A particle in a wavy disc with the harmonics 1, 4 and 6

A hard wall follows (ρ cos t, ρ sin t), with ρ = 1 + 0.4 cos t + 0.05 cos 4t − 0.02 cos 6t. Bound the lowest eigenvalue λ of the continuum −∇² inside.

Bounds, including those on the sums u and v, are rounded outwards (lower ones down, upper ones up). Percentages come from the printed bounds.

The area is 1.08145π, so Faber–Krahn gives λ ≥ 5.347. In polar coordinates, these two sums solve −∇²ψ = k²ψ exactly, for k = 2.29 and 2.35:

u = J₀(2.29r) + J₁(2.29r) cos θ + 0.12 J₂(2.29r) cos 2θ − 0.21 J₃(2.29r) cos 3θ + 1.9 J₄(2.29r) cos 4θ − 3.8 J₅(2.29r) cos 5θ + 2.3 J₆(2.29r) cos 6θ
v = J₀(2.35r) + 1.1 J₁(2.35r) cos θ + 0.18 J₂(2.35r) cos 2θ − 0.23 J₃(2.35r) cos 3θ + 1.8 J₄(2.35r) cos 4θ − 3.5 J₅(2.35r) cos 5θ + 2.1 J₆(2.35r) cos 6θ

Along the part of the wall that symmetry doesn't repeat, with each term rounded to four decimals and left out if that gives zero:

t | r | u on the wall | v on the wall
0° | 1.430 | −0.3386 + 0.2310 + 0.0576 − 0.0745 + 0.3241 − 0.2347 + 0.0416 = 0.0065 | −0.3569 + 0.2152 + 0.0852 − 0.0846 + 0.3299 − 0.2398 + 0.0434 = −0.0076
15° | 1.411 | −0.3284 + 0.2399 + 0.0501 − 0.0517 + 0.1561 − 0.0576 = 0.0084 | −0.3479 + 0.2271 + 0.0743 − 0.0588 + 0.1591 − 0.0589 = −0.0051
30° | 1.341 | −0.2834 + 0.2700 + 0.0292 − 0.1346 + 0.1563 − 0.0297 = 0.0078 | −0.3073 + 0.2671 + 0.0437 − 0.1376 + 0.1603 − 0.0311 = −0.0049
45° | 1.233 | −0.1945 + 0.2842 + 0.0411 − 0.2080 + 0.0893 = 0.0121 | −0.2233 + 0.2928 + 0.0473 − 0.2136 + 0.0919 = −0.0049
60° | 1.155 | −0.1177 + 0.2290 − 0.0278 + 0.0512 − 0.0844 − 0.0475 + 0.0133 = 0.0161 | −0.1487 + 0.2405 − 0.0424 + 0.0590 − 0.0869 − 0.0490 + 0.0139 = −0.0136
75° | 1.129 | −0.0894 + 0.1230 − 0.0475 + 0.0345 + 0.0782 − 0.0829 = 0.0159 | −0.1209 + 0.1298 − 0.0725 + 0.0399 + 0.0807 − 0.0856 = −0.0286
90° | 1.070 | −0.0234 − 0.0527 + 0.1311 − 0.0087 = 0.0463 | −0.0556 − 0.0807 + 0.1354 − 0.0092 = −0.0101
105° | 0.921 | 0.1608 − 0.1468 − 0.0392 − 0.0218 + 0.0391 + 0.0331 = 0.0252 | 0.1296 − 0.1596 − 0.0605 − 0.0254 + 0.0406 + 0.0344 = −0.0409
120° | 0.755 | 0.3812 − 0.2896 − 0.0173 − 0.0187 − 0.0190 + 0.0067 + 0.0012 = 0.0445 | 0.3550 − 0.3195 − 0.0270 − 0.0219 − 0.0198 + 0.0070 + 0.0013 = −0.0249
135° | 0.667 | 0.4963 − 0.3972 − 0.0095 − 0.0240 − 0.0053 = 0.0603 | 0.4737 − 0.4406 − 0.0112 − 0.0250 − 0.0055 = −0.0086
150° | 0.649 | 0.5200 − 0.4814 + 0.0137 − 0.0108 − 0.0056 − 0.0005 = 0.0354 | 0.4983 − 0.5346 + 0.0214 − 0.0112 − 0.0059 − 0.0005 = −0.0325
165° | 0.639 | 0.5327 − 0.5336 + 0.0232 + 0.0085 + 0.0102 + 0.0016 = 0.0426 | 0.5114 − 0.5929 + 0.0362 + 0.0099 + 0.0106 + 0.0016 = −0.0232
180° | 0.630 | 0.5436 − 0.5493 + 0.0261 + 0.0115 + 0.0193 + 0.0057 + 0.0004 = 0.0573 | 0.5227 − 0.6106 + 0.0409 + 0.0135 + 0.0202 + 0.0059 + 0.0004 = −0.0070

A fine grid with a bound on the second derivative proves u ≥ 0.0063 and v ≤ −0.0038 on the whole wall. As v(0) = 1, a nodal domain of v lies inside, so λ ≤ 2.35² = 5.5225. If u were negative somewhere inside, that nodal domain would have the level 2.29², and so by Faber–Krahn an area of at least 1.102π. The area 1.08145π is too small. So u is positive, and by Barta λ ≥ 2.29² = 5.2441, which falls short of the first bound. Linear programs for the coefficients, which must leave a margin for the gaps in the grid, give:

highest order | lower | upper | gap/upper | time
0 | 2.82 | none found | – | 0.2 s
1 | 4.82 | 6.16 | 22% | 0.4 s
2 | 4.90 | 5.94 | 18% | 0.4 s
4 | 5.11 | 5.74 | 11% | 0.6 s
7 | 5.35 | 5.48 | 2.4% | 0.6 s
11 | 5.388 | 5.446 | 1.1% | 0.8 s
17 | 5.398 | 5.437 | 0.72% | 1.4 s

The best lower bound, 5.398, beats Faber–Krahn by 0.95%.